Bottom of the lowest band, from local energies, in a rectangular lattice with plane group p2mg

A particle in the infinite continuum has H = −∇² + V, where

V = 2 C₁ + 2 C₂
C₁ = sin x sin y
C₂ = sin x sin 2y

The coordinates are the phases bᵢ·r of the cell's reciprocal basis, so ∇² = ∂x² + 1.5∂y², with energies in units of ħ²b₁²/2m. Reciprocal vectors G = (h, j) have integer entries, and |G|² = h² + 1.5j². Bound the least energy E₀, which is measured from V's mean.

Bounds are rounded outwards (lower ones down, upper ones up). Percentages come from the printed numbers.

Term by term V ≥ −(2×1 + 2×1) = −4, and subdividing the cell proves V ≥ v = −3.53. To improve on E₀ ≥ −3.53, write H = (∇ + ∇S)†·(∇ + ∇S) + ε, with S real and periodic. Here ε = V + ∇²S − |∇S|² is the local energy of exp(−S). The first term is nonnegative and annihilates exp(−S), so min ε ≤ E₀ ≤ max ε (Barta).

Build S from C₁ and C₂. Each symmetrized wave C below has −∇²C = tC, so its coefficient in ∇Cᵢ·∇Cⱼ is that in CᵢCⱼ times (tᵢ + tⱼ − t)/2.

wave | t | size at most
C₁ | 2.5 | 1
C₂ | 7 | 1
C₃ = cos y | 1.5 | 1
C₄ = cos 2x | 4 | 1
C₅ = cos 2x cos y | 5.5 | 1
C₆ = cos 2y | 6 | 1
C₇ = cos 2x cos 2y | 10 | 1
C₈ = cos 3y | 13.5 | 1
C₉ = cos 2x cos 3y | 17.5 | 1
C₁₀ = cos 4y | 24 | 1
C₁₁ = cos 2x cos 4y | 28 | 1

C₁² = 1/4 − (1/4) C₄ − (1/4) C₆ + (1/4) C₇, so |∇C₁|² = 5/8 − (1/8) C₄ + (1/8) C₆ − (5/8) C₇
C₁C₂ = (1/4) C₃ − (1/4) C₅ − (1/4) C₈ + (1/4) C₉, so ∇C₁·∇C₂ = C₃ − (1/2) C₅ + (1/2) C₈ − C₉
C₂² = 1/4 − (1/4) C₄ − (1/4) C₁₀ + (1/4) C₁₁, so |∇C₂|² = 7/4 − (5/4) C₄ + (5/4) C₁₀ − (7/4) C₁₁

For S = s₁C₁ + s₂C₂, ε has mean −0.625 s₁² − 1.75 s₂², and its terms include C₁ times 2 − 2.5 s₁ and C₂ times 2 − 7 s₂.

The coefficients 0.8 and 2/7 would make ∇²S cancel V. Tuned for a term-by-term estimate, S = 0.27 C₁ + 0.28 C₂ gives
ε = −0.1827625 + 1.325 C₁ + 0.04 C₂ − 0.1512 C₃ + 0.1071125 C₄ + 0.0756 C₅ − 0.0091125 C₆ + 0.0455625 C₇ − 0.0756 C₈ + 0.1512 C₉ − 0.098 C₁₀ + 0.1372 C₁₁.
The waves add up to at most 2.2156 in size, so E₀ ≥ −2.399.

Tuned for the true minimum, S = 0.39 C₁ + 0.24 C₂ gives
ε = −0.1958625 + 1.025 C₁ + 0.32 C₂ − 0.1872 C₃ + 0.0910125 C₄ + 0.0936 C₅ − 0.0190125 C₆ + 0.0950625 C₇ − 0.0936 C₈ + 0.1872 C₉ − 0.072 C₁₀ + 0.1008 C₁₁.
At (π/2, 3π/2), ε ≈ −1.371, and subdivision proves −1.372 ≤ ε ≤ 1.17 everywhere.

Since min ε is concave in S, it can be maximized numerically, and then proved by subdivision. The listed waves join S in order of their terms' sizes in the last ε above. The shortfall is measured from the upper end of −0.58983 ≤ E₀ ≤ −0.58982, which Ritz's method and a Schur complement give in 457 fully symmetric functions (the ground state is positive, so it has that symmetry).

waves in S | rounded coefficients of C₁, C₂ | E₀ ≥ | relative shortfall | time
C₁ and C₂ | 0.39, 0.23 | −1.369 | 132% | 46 ms
+ C₃, C₉ | 0.68, 0.19 | −0.962 | 63% | 43 ms
+ C₅, C₇, C₁₁ | 0.65, 0.22 | −0.821 | 39% | 59 ms
+ C₄, C₆, C₈, C₁₀ | 0.70, 0.21 | −0.728 | 23% | 0.1 s
+ 11 more from the previous row's ε | 0.82, 0.22 | −0.620 | 5.1% | 0.3 s
+ 22 more from the previous row's ε | 0.84, 0.22 | −0.5928 | 0.51% | 1.1 s

Add one wave to C₁ and C₂ and optimize again, for six of the nine others. C₃ with a rounded coefficient of −0.32 gives E₀ ≥ −1.051 (removing 41% of the shortfall), C₅ with 0.082 gives −1.100 (35%), C₇ with 0.059 gives −1.200 (22%), C₈ with −0.030 gives −1.199 (22%), C₉ with 0.026 gives −1.207 (21%) and C₁₁ with 0.0094 gives −1.266 (13%).

Second-order perturbation theory gives −2²×(1/4)/2.5 − 2²×(1/4)/7 ≈ −0.5429, which is provably too high, by about 8.0% of |E₀|.